A spin-6 Bose gas with collision energies 0, 0, 5, 5, 5, 2, 7: bounds for all particle numbers

N bosons of spin f = 6 share one spatial mode, so each has 13 states. With n_F the number of pairs of total spin F = 0, 2, 4, 6, 8, 10, 12,
H = 5 n₄ + 5 n₆ + 5 n₈ + 2 n₁₀ + 7 n₁₂.
Bound the ground-state energy E_N for every N, and the energy per pair e = lim 2E_N/N².

Bounds are rounded outwards (lower ones down, upper ones up), and the certificate's constant and x_F terms down. Pair fractions are rounded to sum to 1.

The energy per pair is linear in the fractions x_F of pairs with each F, and any condensate bounds it from above. In one Zeeman state the x_F are squared Clebsch–Gordan coefficients, and the energies are about 7 for |6⟩, 4.609 for |5⟩, 5.065 for |4⟩, 5.120 for |3⟩, 5.133 for |2⟩, 4.403 for |1⟩ and 4.264 for |0⟩. The lowest has x = (1/13, 14/143, 252/2431, 400/3553, 350/2717, 15876/96577, 30492/96577). Among all superpositions of two Zeeman states, the following have the two lowest interior minima. The state √p |5⟩ + √(1 − p) |0⟩ has at most (106/23) p² + 4.2642 (1 − p)² + 7.1950 p(1 − p), which is at most 4.000 at p = 0.397. The state √p |4⟩ + √(1 − p) |−2⟩ has at most 5.0648 p² + 5.1333 (1 − p)² + 5.8079 p(1 − p), which is at most 4.002 at p = 0.508. Varying all 13 amplitudes gives e ≤ 3.833, with x ≈ (0.0769, 0, 0, 0.3746, 0, 0.3760, 0.1725).

For k = 1, …, 12, the rank-k multipole's square, N + 2 Σ R_k(F) n_F with the 6j symbol R_k(F) = 13{6 6 F; 6 6 k}, isn't negative. So G_k = Σ R_k(F) x_F ≥ −1/(N − 1), which tends to 0. Minimizing over the x_F under such conditions bounds e from below. Start from e ≥ 0 at x₀ = 1, and each time impose the violated one that gains most. Only the closest runners-up are named, and bounds come from the unrounded minima.
1. G₃ = (−308 x₀ − 184 x₂ + 19 x₄ + 140 x₆ + 58 x₈ − 132 x₁₀ + 121 x₁₂)/308 is −1 there. Imposing G₃ ≥ 0 gives e ≥ 2.839, at x₂ = 35/81 and x₆ = 46/81. In its place, G₁ (which was −1.0) would give 1.500, G₅ (which was −1.0) would give 0.496 and G₇ (which was −1.0) would give no gain.
2. G₁ = (−42 x₀ − 39 x₂ − 32 x₄ − 21 x₆ − 6 x₈ + 13 x₁₀ + 36 x₁₂)/42 is −37/54 there. Imposing G₁ ≥ 0 gives e ≥ 3.597, at x₆ = 275/646, x₁₀ = 399/782 and x₁₂ = 28/437. In its place, G₈ (which was −0.40) would give 3.332 and G₅ (which was −0.15) would give 3.223.
3. G₄ = (47124 x₀ + 17136 x₂ − 17297 x₄ − 12600 x₆ + 16542 x₈ − 1584 x₁₀ + 9801 x₁₂)/47124 is −2/17 there. Imposing G₄ ≥ 0 gives e ≥ 3.728, at x₂ ≈ 0.139, x₆ ≈ 0.314, x₁₀ ≈ 0.334 and x₁₂ ≈ 0.213. In its place, G₈ (which was −0.077) would give 3.699.
4. G₈ = (49742 x₀ − 23902 x₂ + 17461 x₄ − 16485 x₆ + 18657 x₈ + 6193 x₁₀ + 121 x₁₂)/49742 is −0.129 there. Imposing G₈ ≥ 0 gives e ≥ 3.753, at x₂ ≈ 0.038, x₆ ≈ 0.291, x₈ ≈ 0.169, x₁₀ ≈ 0.412 and x₁₂ ≈ 0.090.
5. G₂ = (770 x₀ + 609 x₂ + 280 x₄ − 105 x₆ − 370 x₈ − 275 x₁₀ + 484 x₁₂)/770 is −0.181 there. Imposing G₂ ≥ 0 gives e ≥ 3.832, at x₀ ≈ 0.077, x₆ ≈ 0.375, x₁₀ ≈ 0.376 and x₁₂ ≈ 0.172.
All 12 now hold. As Σ x_F = 1,
5 x₄ + 5 x₆ + 5 x₈ + 2 x₁₀ + 7 x₁₂ ≥ 3.832 + 4.78 G₃ + 0.994 G₁ + 1.25 G₈ + 0.691 G₂ + 0.9404 x₄ + 0.273 x₈,
so for every N, 3.832 N(N − 1) − 7.715 N ≤ 2E_N ≤ 3.833 N(N − 1). This certificate is rounded.

Before rounding, the two sides agree within 10⁻⁵, so no condensate beats the best one found by more than that, while the mean over all pair states is 412/91. Unrounded, the best condensate has, for k ≤ 8, G₁ ≈ 0, G₂ ≈ 0, G₃ ≈ 0, G₄ ≈ 0, G₅ ≈ 0, G₆ ≈ 0.37, G₇ ≈ 0, G₈ ≈ 0.

At finite N, the bounds on E_N are:
N | ≥ (same certificate) | ≥ (linear program at this N) | ≤ (diagonalization) | ≤ (condensate)
4 | 7.5 | 10.5 | 14.2 | 23.0
5 | 19.0 | 22.0 | 29.8 | 38.4
6 | 34.3 | 37.0 | 46.0 | 57.5
8 | 76.4 | 77.7 | 92.3 | 107.4
9 | 103.2 | 103.7 | 123.5 | 138.0